Testing seven moments of three qubits

X, Y, Z are Pauli matrices. Does any state have these means?
  (a) ⟨X₁Z₂⟩ = 0.1, ⟨X₁Z₃⟩ = 0, ⟨Y₁Y₃⟩ = 0.6, ⟨Z₁X₃⟩ = 0.3, ⟨Z₂Z₃⟩ = 0, ⟨X₁Y₂Y₃⟩ = 0.3, ⟨Y₁Y₂Z₃⟩ = 0.7
  (b) ⟨X₁Z₂⟩ = −0.4, ⟨X₁Z₃⟩ = 0, ⟨Y₁Y₃⟩ = 0.4, ⟨Z₁X₃⟩ = 0.4, ⟨Z₂Z₃⟩ = 0.4, ⟨X₁Y₂Y₃⟩ = −0.2, ⟨Y₁Y₂Z₃⟩ = 0.4
  (c) ⟨X₁Z₂⟩ = 0, ⟨X₁Z₃⟩ = −0.1, ⟨Y₁Y₃⟩ = −0.1, ⟨Z₁X₃⟩ = −0.2, ⟨Z₂Z₃⟩ = 0.9, ⟨X₁Y₂Y₃⟩ = −0.8, ⟨Y₁Y₂Z₃⟩ = 0.5
  (d) ⟨X₁Z₂⟩ = 0.7, ⟨X₁Z₃⟩ = 0.3, ⟨Y₁Y₃⟩ = −0.4, ⟨Z₁X₃⟩ = −0.7, ⟨Z₂Z₃⟩ = 0.4, ⟨X₁Y₂Y₃⟩ = −0.5, ⟨Y₁Y₂Z₃⟩ = −0.7

(a) For A = x₁ + x₂·iY₂X₃ + x₃·X₁Z₃ + x₄·Z₂Z₃ + x₅·Y₁Y₃ with real x, every state has ⟨A†A⟩ = xᵀMx ≥ 0. Here Mᵢⱼ is the real part of ⟨Oᵢ†Oⱼ⟩, for the operators O in A:
  M₁₁ = 1; M₁₂ = 0; M₁₃ = ⟨X₁Z₃⟩; M₁₄ = ⟨Z₂Z₃⟩; M₁₅ = ⟨Y₁Y₃⟩
  M₂₂ = 1; M₂₃ = −⟨X₁Y₂Y₃⟩; M₂₄ = 0; M₂₅ = ⟨Y₁Y₂Z₃⟩
  M₃₃ = 1; M₃₄ = ⟨X₁Z₂⟩; M₃₅ = ⟨Z₁X₃⟩
  M₄₄ = 1; M₄₅ = 0
  M₅₅ = 1
With the given numbers, M = [[1, 0, 0, 0, 0.6], [0, 1, −0.3, 0, 0.7], [0, −0.3, 1, 0.1, 0.3], [0, 0, 0.1, 1, 0], [0.6, 0.7, 0.3, 0, 1]]. No principal 2 × 2 minor is negative. Completing squares,
  10xᵀMx = (2/5)(5x₁ + 3x₅)² + (1/10)(x₃ + 10x₄)² + (1/10)(10x₂ − 3x₃ + 7x₅)² + (3/50)(17x₃ + 5x₅)² − (417/50)x₃².

The squared forms are independent, so a negative coefficient makes xᵀMx negative for some x, and no state has these means. For example, A = 1 + 2iY₂X₃ + X₁Z₃ − 2Y₁Y₃ demands 10 + 2⟨X₁Z₃⟩ − 4⟨Y₁Y₃⟩ − 4⟨X₁Y₂Y₃⟩ − 8⟨Y₁Y₂Z₃⟩ − 4⟨Z₁X₃⟩ ≥ 0, but 10 − 4·0.6 − 4·0.3 − 8·0.7 − 4·0.3 = −0.4.

(b) With the given numbers, M = [[1, 0, 0, 0.4, 0.4], [0, 1, 0.2, 0, 0.4], [0, 0.2, 1, −0.4, 0.4], [0.4, 0, −0.4, 1, 0], [0.4, 0.4, 0.4, 0, 1]]. Completing squares,
  5xᵀMx = (1/5)(5x₁ + 2x₄ + 2x₅)² + (1/5)(5x₂ + x₃ + 2x₅)² + (1/30)(12x₃ − 5x₄ + 4x₅)² + (1/645)(−2x₄ + 43x₅)² + (289/86)x₄².

No square has a negative coefficient, which proves nothing by itself. But the means are those of 2|↑↑↑⟩ − |↑↑↓⟩ − 2|↑↓↑⟩ − 3|↑↓↓⟩ − |↓↑↑⟩ − |↓↓↑⟩ (with Z = 1 on ↑), of squared norm 20.

(c) With the given numbers, M = [[1, 0, −0.1, 0.9, −0.1], [0, 1, 0.8, 0, 0.5], [−0.1, 0.8, 1, 0, −0.2], [0.9, 0, 0, 1, 0], [−0.1, 0.5, −0.2, 0, 1]]. Completing squares,
  10xᵀMx = (1/10)(9x₁ + 10x₄)² + (1/10)(10x₂ + 8x₃ + 5x₅)² + (1/30)(−2x₁ − 12x₃ + 15x₅)² + (1/1590)(53x₁ − 54x₃)² − (804/265)x₃².

No state has these means: A = 1 − 2iY₂X₃ + 2X₁Z₃ − Z₂Z₃ + Y₁Y₃ demands 11 + 4⟨X₁Z₃⟩ − 2⟨Z₂Z₃⟩ + 2⟨Y₁Y₃⟩ + 8⟨X₁Y₂Y₃⟩ − 4⟨Y₁Y₂Z₃⟩ − 4⟨X₁Z₂⟩ + 4⟨Z₁X₃⟩ ≥ 0, but 11 + 4·(−0.1) − 2·0.9 + 2·(−0.1) + 8·(−0.8) − 4·0.5 + 4·(−0.2) = −0.6.

(d) With the given numbers, M = [[1, 0, 0.3, 0.4, −0.4], [0, 1, 0.5, 0, −0.7], [0.3, 0.5, 1, 0.7, −0.7], [0.4, 0, 0.7, 1, 0], [−0.4, −0.7, −0.7, 0, 1]]. Completing squares,
  10xᵀMx = (1/10)(10x₂ + 5x₃ − 7x₅)² + (1/10)(4x₁ + 7x₃ + 10x₄)² + (1/260)(2x₁ + 26x₃ − 35x₅)² + (1/26260)(−970x₁ + 101x₅)² − (2772/101)x₁².

No state has these means: A = 1 + 2X₁Z₃ − 2Z₂Z₃ + 2Y₁Y₃ demands 13 + 4⟨X₁Z₃⟩ − 4⟨Z₂Z₃⟩ + 4⟨Y₁Y₃⟩ − 8⟨X₁Z₂⟩ + 8⟨Z₁X₃⟩ ≥ 0, but 13 + 4·0.3 − 4·0.4 + 4·(−0.4) − 8·0.7 + 8·(−0.7) = −0.2.